Limits on short-range order in an alloy on the hyperkagome lattice

The infinite hyperkagome lattice has sites (1,−1,−1), (2,0,−1), (−1,1,−1), (1,0,0), (0,1,0), (−1,2,0), (−1,−1,1), (0,0,1), (2,2,1), (0,−1,2), (2,1,2), (1,2,2), repeated with periods (4,0,0), (0,4,0) and (0,0,4), with metric R² = x² + y² + z². A fraction θ of the sites hold solute atoms (n = 1), and the rest host atoms (n = 0). Each symmetry class of pairs has a mean P = ⟨nᵢnⱼ⟩ and a Warren–Cowley parameter α = (P − θ²)/(θ − θ²).

class | R² | example | pairs per site
1 | 2 | (1,0,0) to (0,1,0) | 2
2 | 6 | (2,0,−1) to (0,1,0) | 2
2′ | 6 | (1,0,0) to (−1,−1,1) | 1
2″ | 6 | (0,1,0) to (2,2,1) | 1

Bound α₂″ from both sides, over all arrangements with (θ, α₁, α₂, α₂′) = (1/6, 0.35, −0.05, −0.2) or (1/4, 0.4, −0.15, 0.25).

An inequality that holds in every state of a small cluster can be averaged over all the cluster's symmetry images. That makes it a linear constraint on the moments (θ, P₁, P₂, P₂′, P₂″) in any configuration, periodic or not. Below, a, b, c, … are the values on a cluster's sites, in order, and brackets give the classes of their pairs. Coexisting domains of periodic structures attain any weighted mean of their moments.

For (1/6, 0.35, −0.05, −0.2), P = (1 + 5α)/36.
Trivially P₁ ≥ 0, so α₁ ≥ −1/5. Let I be the pure host, with moments (0, 0, 0, 0, 0). Let II be solute atoms only at (−1,1,−1), (1,3,−1), (0,5,0), (0,0,1), (3,3,1), (1,−2,2), (2,1,2), (1,0,4), (2,2,5), with periods (4,4,4), (4,−4,4), (−4,4,4) (48-site cell, space group R32), with moments (3/16, 0, 0, 3/16, 0). The mixture (1/9) I + (8/9) II attains it.
On the pair a (1,0,0), b (0,1,0) [in class 1], L₁ = ⟨a(1−b)⟩ = θ − P₁ ≥ 0.
P₁ = θ − L₁ ≤ 1/6, so α₁ ≤ 1. Let III be the pure solute, with moments (1, 1, 1, 1, 1). The mixture (5/6) I + (1/6) III attains it.

Now fix α₁ = 0.35, so that P₁ = 11/144.
Trivially P₂ ≥ 0, so α₂ ≥ −1/5. Let IV be solute atoms only at (2,0,−9), (3,1,−9), (1,3,−9), (0,3,−6), (2,0,−5), (3,1,−5), (1,3,−5), (2,1,−2), (0,3,−2), (2,0,−1), (3,−10,0), (3,−6,0), (1,0,0), (3,10,0), (3,14,0), (2,−6,1), (2,−2,1), (0,0,1), (2,2,1), (3,3,1), (0,4,1), (3,7,1), (3,11,1), (1,−6,2), (1,−2,2), (2,1,2), (1,−9,3), (1,−5,3), (1,0,4), (0,1,4), (1,0,8), (0,1,8), (1,0,12), (0,1,12), (2,0,15), (3,1,15), with periods (4,0,0), (0,4,4), (0,−12,16) (84-site cell, space group P1), with moments (3/7, 1/6, 0, 4/21, 2/21). Let V be solute atoms only at (3,2,0), (3,3,1), (0,3,2), (2,0,3), (3,1,3), (1,3,3), with periods (4,0,0), (0,4,0), (0,0,4) (12-site cell, space group R32), with moments (1/2, 1/4, 0, 1/4, 1/4). The mixture (31/48) I + (7/48) IV + (5/24) V attains it.
On (2,0,−1), (0,1,0) [in class 2], L₂ = ⟨b(1−a)⟩ = θ − P₂ ≥ 0.
P₂ = θ − L₂ ≤ 1/6, so α₂ ≤ 1. Let VI be solute atoms only where 2x + y ≡ 2, 3 mod 4 (12-site cell, space group P4₁2₁2), with moments (1/3, 0, 1/3, 0, 0). The mixture (47/72) I + (13/48) VI + (11/144) III attains it.

Now fix α₂ = −0.05, so that P₁ = 11/144 and P₂ = 1/48.
Trivially P₂′ ≥ 0, so α₂′ ≥ −1/5. Let VII be solute atoms only at (5,−2,−2), (−2,1,−2), (4,3,−2), (2,5,−2), (1,3,−1), (2,4,−1), (3,5,−1), (1,0,0), (0,1,0), (3,2,0), (3,−1,1), (0,0,1), (2,2,1), (0,−1,2), (2,1,2), (1,2,2), (5,−1,3), (−2,0,3), (−1,1,3), (−1,−2,4), (5,0,4), (1,4,4), (4,5,4), (−2,−2,5), (−1,−1,5), (3,3,5), (4,4,5), with periods (8,0,0), (0,8,0), (0,0,8) (96-site cell, space group R32), with moments (9/32, 1/8, 1/32, 0, 9/32). Let VIII be solute atoms only at (1,0,−4), (2,2,−3), (2,1,−2), (1,2,−2), (0,0,1), (3,3,1), (0,3,2), (3,1,3), (0,1,4), (3,2,4), (2,0,7), (1,3,7), with periods (4,0,0), (0,4,0), (0,0,12) (36-site cell, space group P2₁2₁2₁), with moments (1/3, 1/6, 0, 0, 1/9). Let IX be solute atoms only at (3,2,0), (0,0,1), (−2,2,1), (3,3,1), (−2,1,2), (1,2,2), (0,3,2), (2,0,3), (−1,1,3), (1,3,3), (1,0,4), (0,1,4), with periods (4,4,0), (4,0,4), (0,4,4) (24-site cell, space group R3), with moments (1/2, 1/4, 1/4, 0, 1/2). The mixture (4/9) I + (4/9) VII + (1/12) VIII + (1/36) IX attains it.
On the triangle a (1,0,0), b (0,1,0), c (−1,−1,1) [ab in class 1; bc in 2; ac in 2′], the integer N = b+c−a has ⟨N⟩ = θ and ⟨N²⟩ = 3θ − 2P₁ + 2P₂ − 2P₂′, so N(N−1) ≥ 0 gives L₃ = θ − P₁ + P₂ − P₂′ ≥ 0.
P₂′ = θ − P₁ + P₂ − L₃ ≤ 1/9, so α₂′ ≤ 3/5. Let X be solute atoms only where 2x + y ≡ 0, 3 mod 4 (12-site cell, space group C222₁), with moments (1/2, 1/6, 1/6, 1/2, 1/2). The mixture (193/288) I + (5/48) X + (2/9) V + (1/288) III attains it.

Now fix α₂′ = −0.2, so that P₁ = 11/144, P₂ = 1/48 and P₂′ = 0.
Trivially P₂″ ≥ 0, so α₂″ ≥ −1/5. Let XI be solute atoms only where x − y + z ≡ 3 mod 4 (12-site cell, space group R32), with moments (1/4, 0, 0, 0, 0). Let XII be solute atoms only at (0,0,1), (3,3,1), (0,3,2), with periods (4,0,0), (0,4,0), (0,0,4) (12-site cell, space group R3), with moments (1/4, 1/8, 0, 0, 0). Let XIII be solute atoms only at (0,0,−3), (3,3,−3), (0,3,−2), (1,0,0), (0,1,0), (0,0,1), (2,0,3), (1,3,3), (1,0,4), (1,2,6), (0,3,6), (1,3,7), with periods (4,0,0), (0,4,0), (0,0,12) (36-site cell, space group P4₃), with moments (1/3, 1/6, 1/18, 0, 0). The mixture (11/24) I + (1/18) XI + (1/9) XII + (3/8) XIII attains it.
On (0,1,0), (2,2,1) [in class 2″], L₄ = ⟨b(1−a)⟩ = θ − P₂″ ≥ 0.
P₂″ = θ − L₄ ≤ 1/6, so α₂″ ≤ 1. Let XIV be solute atoms only at (1,2,−10), (2,1,−6), (0,3,−6), (2,0,−5), (3,1,−5), (1,3,−1), (−5,−2,0), (1,0,0), (0,1,0), (3,2,0), (0,13,0), (−5,−1,1), (0,0,1), (2,2,1), (3,7,1), (0,12,1), (0,−1,2), (2,1,2), (1,2,2), (1,−5,3), (−2,0,3), (−1,1,3), (−2,−2,5), (1,0,8), with periods (4,0,4), (0,4,4), (8,8,−8) (72-site cell, space group P3₁21), with moments (1/3, 1/6, 1/24, 0, 7/24). Let XV be solute atoms only at (−1,−2,0), (1,0,0), (0,0,1), (−2,2,1), (−1,3,1), (2,1,2), (1,2,2), (0,3,2), (2,0,3), (−1,1,3), (1,3,3), (0,1,4), with periods (4,0,4), (0,4,4), (4,4,−4) (36-site cell, space group P3), with moments (1/3, 1/6, 1/8, 0, 1/3). The mixture (31/72) I + (4/9) VII + (5/48) XIV + (1/48) XV only reaches 31/32. These bounds on α₂″ span 100% of a lone pair's range, −1/5 to 1.

For (1/4, 0.4, −0.15, 0.25), P = (1 + 3α)/16, so P₁ = 11/80, P₂ = 11/320 and P₂′ = 7/64.
Trivially P₂″ ≥ 0, so α₂″ ≥ −1/3. Let XVI be solute atoms only at (0,0,1), (3,3,1), (0,−1,2), (2,1,2), (2,0,3), (3,1,3), with periods (4,4,0), (4,0,4), (0,4,4) (24-site cell, space group R32), with moments (1/4, 1/8, 0, 1/8, 0). Let XVII be solute atoms only at (1,−1,−1), (−2,0,−1), (−1,1,−1), (1,0,0), (0,1,0), (−1,2,0), (−1,−1,1), (0,0,1), (−2,2,1), (−1,3,1), (1,−2,2), (0,−1,2), (5,2,2), (0,3,2), (2,5,2), (1,3,3), with periods (4,4,4), (4,−4,4), (−4,4,4) (48-site cell, space group P1), with moments (1/3, 23/96, 7/48, 5/24, 0). The mixture (91/864) I + (125/216) XVI + (1/360) VI + (13/96) XIII + (8/45) XVII attains it.
On a (0,−1,−2), b (1,−1,−1), c (−2,0,−1), d (−1,1,−1), e (−1,−2,0), f (−3,0,0), g (1,0,0), k (0,1,0), l (−1,2,0), m (−1,−1,1), o (0,0,1), p (−2,2,1), r (−2,1,2), add these lines, whose means follow the arrows:
  4(a + r) + 2(c + e + f + k + m) + g + l → 20θ
  −(bg + dk + dl + gk + go + kl + ko + lp) − 2(ab + cd + cf + em + mo + pr) → −20P₁
  3(ck + km) + 2(df + eo) + ag + bo + dg + dp + lo + lr → 16P₂
  −(ae + ce + fm + fr) − 4(ac + mr) → −12P₂″
  2(bd + bm + cp + op) − (eg + fl) − 3(ak + kr) → 0, in a further class 3, with R² = 8
Over 2¹³ states the least sum is 0, so L₅ = 5θ − 5P₁ + 4P₂ − 3P₂″ ≥ 0.
P₂″ = (5θ − 5P₁ + 4P₂ − L₅)/3 ≤ 7/30, so α₂″ ≤ 41/45. Let XVIII be solute atoms only at (1,3,−1), (0,1,0), (3,2,0), (0,0,1), (2,2,1), (0,−1,2), (1,2,2), (−2,0,3), (−1,1,3), with periods (4,0,4), (0,4,4), (4,4,−4) (36-site cell, space group P3₂21), with moments (1/4, 1/12, 0, 0, 1/4). Let XIX be solute atoms only at (1,3,−1), (3,−6,0), (1,0,0), (0,1,0), (0,5,0), (3,6,0), (3,−1,1), (0,0,1), (2,2,1), (2,6,1), (0,−5,2), (0,−1,2), (2,1,2), (1,2,2), (1,−5,3), (2,0,3), (3,1,3), (2,0,7), with periods (4,0,0), (0,4,4), (0,8,−8) (48-site cell, space group P222₁), with moments (3/8, 1/6, 1/24, 5/24, 3/8). Let XX be solute atoms only at (1,2,−2), (1,3,−1), (3,−6,0), (1,0,0), (0,1,0), (1,4,0), (0,5,0), (3,6,0), (3,−5,1), (3,−1,1), (0,0,1), (2,2,1), (2,6,1), (0,−5,2), (0,−1,2), (2,1,2), (1,2,2), (1,−5,3), (2,0,3), (3,1,3), (2,0,7), (3,1,7), with periods (4,0,0), (0,4,4), (0,8,−8) (48-site cell, space group P222₁), with moments (11/24, 1/4, 1/24, 5/24, 3/8). Let XXI be solute atoms only at (1,0,0), (0,1,0), (3,2,0), (3,−1,1), (0,0,1), (2,2,1), (0,−1,2), (2,1,2), (1,2,2), (1,−1,3), (2,0,3), (3,1,3), with periods (4,0,0), (0,4,4), (0,4,−4) (24-site cell, space group P222₁), with moments (1/2, 1/3, 1/6, 1/6, 1/2). The mixture (7/16) I + (3/160) XVIII + (3/32) XIX + (57/160) XX + (3/32) XXI only reaches 101/120. These bounds on α₂″ span 93% of a lone pair's range, −1/3 to 1.

The searches whose results were kept took 1 s.